A separable force with a repulsive part

(a) An s wave u(r), with u(0) = 0, has the energy ∫u′² − g(∫Au)² + h(∫Bu)², where A = e^(−r), B = e^(−4r), g = 12 and h = 100. Enclose its lowest energy E₀.
(b) As in (a), with g = 20.
(c) As in (a), with g = 60.

Bounds are rounded outwards (lower ones down, upper ones up), and the test's values are rounded towards 1. Gaps and percentages come from the rounded numbers as printed.

(a) Dropping both positive terms, E₀ ≥ −g∫A² = −12(1/2) = −6. To keep the kinetic energy, let [·, ·] be the form of the inverse of κ² − d²/dr², so that [e^(−ar), e^(−br)] = 1/((a + b)(a + κ)(b + κ)). By Cauchy–Schwarz, E₀ ≥ −κ² exactly when g([A, A] − [A, B]²/(1/h + [B, B])) ≤ 1.

Without the repulsion, κ = 3/2 passes, as g[A, A] = 12(2/25) = 24/25 ≤ 1. So E₀ ≥ −9/4.

At κ = 5/4, [A, A] = 8/81, [A, B] = 16/945 and [B, B] = 2/441. The test gives 12(8/81 − (16/945)²/(641/44100)) ≤ 0.949, so E₀ ≥ −25/16.

At κ = 7/6, [A, A] = 18/169, [A, B] = 36/2015 and [B, B] = 9/1922. The test gives 12(18/169 − (36/2015)²/(1411/96100)) ≥ 1.017, so E₀ < −49/36.

So −1.563 ≤ E₀ ≤ −1.361, a gap of 14% of the binding energy. Numerically (uncertified) E₀ ≈ −1.4083. On the same scale the lower bounds −6.000, −2.250 and −1.563 miss it by 326%, 60% and 11%, and the upper by 3.4%.

(b) Dropping both positive terms, E₀ ≥ −g∫A² = −20(1/2) = −10.

Without the repulsion, κ = 7/3 passes, as g[A, A] = 20(9/200) = 9/10 ≤ 1. So E₀ ≥ −49/9.

At κ = 2, [A, A] = 1/18, [A, B] = 1/90 and [B, B] = 1/288. The test gives 20(1/18 − (1/90)²/(97/7200)) ≤ 0.928, so E₀ ≥ −4.

At κ = 7/4, [A, A] = 8/121, [A, B] = 16/1265 and [B, B] = 2/529. The test gives 20(8/121 − (16/1265)²/(729/52900)) ≥ 1.09, so E₀ < −49/16.

So −4.00 ≤ E₀ ≤ −3.06, a gap of 27% of the binding energy. Numerically (uncertified) E₀ ≈ −3.539. On the same scale the lower bounds −10.00, −5.45 and −4.00 miss it by 183%, 54% and 13%, and the upper by 14%.

(c) Dropping both positive terms, E₀ ≥ −g∫A² = −60(1/2) = −30.

Without the repulsion, κ = 5 passes, as g[A, A] = 60(1/72) = 5/6 ≤ 1. So E₀ ≥ −25.

At κ = 9/2, [A, A] = 2/121, [A, B] = 4/935 and [B, B] = 1/578. The test gives 60(2/121 − (4/935)²/(339/28900)) ≤ 0.9, so E₀ ≥ −81/4.

At κ = 4, [A, A] = 1/50, [A, B] = 1/200 and [B, B] = 1/512. The test gives 60(1/50 − (1/200)²/(153/12800)) ≥ 1.074, so E₀ < −16.

So −20.3 ≤ E₀ ≤ −16.0, a gap of 24% of the binding energy. Numerically (uncertified) E₀ ≈ −17.60. On the same scale the lower bounds −30.0, −25.0 and −20.3 miss it by 70%, 42% and 15%, and the upper by 9.1%.